Bosons with attraction between neighbours on the face-centred cubic lattice at filling 1/2

Each site of the infinite face-centred cubic lattice holds any number of bosons, n = b†b. A site has 12 neighbours.
H = −Σ_⟨ij⟩ K_ij − 0.2 Σ_⟨ij⟩ n_i n_j + Σ u_i, with K_ij = b_i†b_j + h.c. and u = 4n(n − 1).
Bound e, the lowest energy per site at mean density ⟨n⟩ = 1/2.

Bounds are rounded outwards (lower ones down, upper ones up). Gaps come from the printed numbers.

Anderson's bound writes H as a sum of overlapping cluster Hamiltonians h, each at least its lowest level. A chemical potential handles the density: replacing u by v = u + 10n shifts e by 5. Each h conserves N = Σ n, so small N can be diagonalized (levels at or near the minimum are rounded down, to certified floors). For the tail of large N, h is bounded by a sum of one-site floors, since ±K_ij ≤ n_i + n_j, and 2n_i n_j ≤ n_i² + n_j².
A bond has h = −K₁₂ − 0.2n₁n₂ + (1/12)(v₁ + v₂). On |1, 1⟩, |2, 0⟩ (symmetrized) it is [22/15, −2; −2, 7/3]. For N = 0…3 the lowest levels are 0, −0.1667, −0.146, 0.087. For whole n the floor is (7/30)n² − 0.5n ≥ 0.2n − 7/15 on each end, so h ≥ 0.2N − 14/15, which is at least −0.1334 from N = 4 on. So e ≥ −5 + 6 × (−0.1667) ≥ −6.001.

For the star of bonds around a site, let h be 0.52u + 5.08n at the centre, plus the mean of 0.48u + 5.08n − 6K − 1.2n n_centre over its 12 neighbours. For N = 0…9 the lowest levels are 0, −0.15, −0.272, −0.367, −0.437, −0.484, −0.5065, −0.5065, −0.484, −0.439, and none is below −0.372 from there to N = 29. For whole n the floor is 1.48n² − 3n ≥ 0.3n − 1.82 on the centre and 0.11n² − (71/300)n ≥ 0.3n − 19/30 on each of 12 tips, so h ≥ 0.3N − 9.42, which is at least −0.42 from N = 30 on. The stars add up to H with u replaced by u + 10.16n, so e ≥ −5.08 − 0.5065 ≥ −5.587.

Trial states bound e from above. The best Gutzwiller product of one-site states that was found has probabilities P(0), P(1), … ≈ 0.572, 0.361, 0.063, 0.004, <0.001, … with |⟨b⟩| = 0.70. From its unrounded amplitudes, on-site energy 0.6176, neighbours' interaction −0.3 and hopping −5.83955 give e ≤ −5.521. Products of clusters of 2 sites, holding 1/12 of the bonds, give −5.522. Those of 3 sites, holding 1/6 of the bonds, give −5.522. Those of 4 sites, holding 1/4 of the bonds, give −5.523.

In the table, a cluster's bonds first have equal weights within a class, each with its share of its ends. Then each u, n, K_ij and n_i n_j gets its own weight. The chemical potential is optimized for every entry. Sectors up to the listed N are certified one by one, on symmetric states, which hold the lowest level by Perron–Frobenius. A 4-clique is four mutually bonded sites, and also counts as two triangles on one bond. Gaps from the reweighted bounds to −5.523 are relative to T = 5.84, the size of the hopping energy in the cluster product.
clusters | sites | N ≤ | states in the largest sector | e ≥ (equal) | e ≥ (reweighted) | gap | seconds
bonds | 2 | 24 | 13 | −6.001 | −6.001 | 8.2% | 0.07
triangles | 3 | 7 | 8 | −5.769 | −5.769 | 4.2% | 0.03
4-cliques | 4 | 8 | 15 | −5.749 | −5.749 | 3.9% | 0.04
two triangles on one bond | 4, 4, 4 | 8 | 55 | −5.750 | −5.749 | 3.9% | 0.3
stars | 13 | 30 | 24064 | −5.587 | −5.587 | 1.1% | 12

For the stars, leaving the weights of n or of u unoptimized gives −5.587 or −5.587. With all weights free, also making equivalent sites agree on every P(n) up to n = 4 adds nothing visible. At the reweighted optimum (−5.587) the 13-site cluster has N = 6 and 7 with weights 0.50 and 0.50, and P(n) ≈ 0.564, 0.375, 0.058, 0.003, <0.001, … on a site of degree 12, against 0.572, 0.361, 0.062, 0.005, <0.001, … in the cluster product. Thus −5.587 ≤ e ≤ −5.523.

With the hopping scaled by s, using reweighted 4-cliques:
s | e ≥ | Gutzwiller e ≤ | its largest |⟨b⟩|
1/4 | −1.420 | −1.323 | 0.64
1/2 | −2.823 | −2.654 | 0.68
3/4 | −4.276 | −4.071 | 0.69
5/4 | −7.232 | −6.988 | 0.70
3/2 | −8.719 | −8.463 | 0.70
2 | −11.703 | −11.430 | 0.70
As e is concave in s, the true hopping energy at s = 1 is at least (−11.703 + 5.523)/1 = −6.18 and at most (−5.523 + 1.42)/0.75 < −5.470.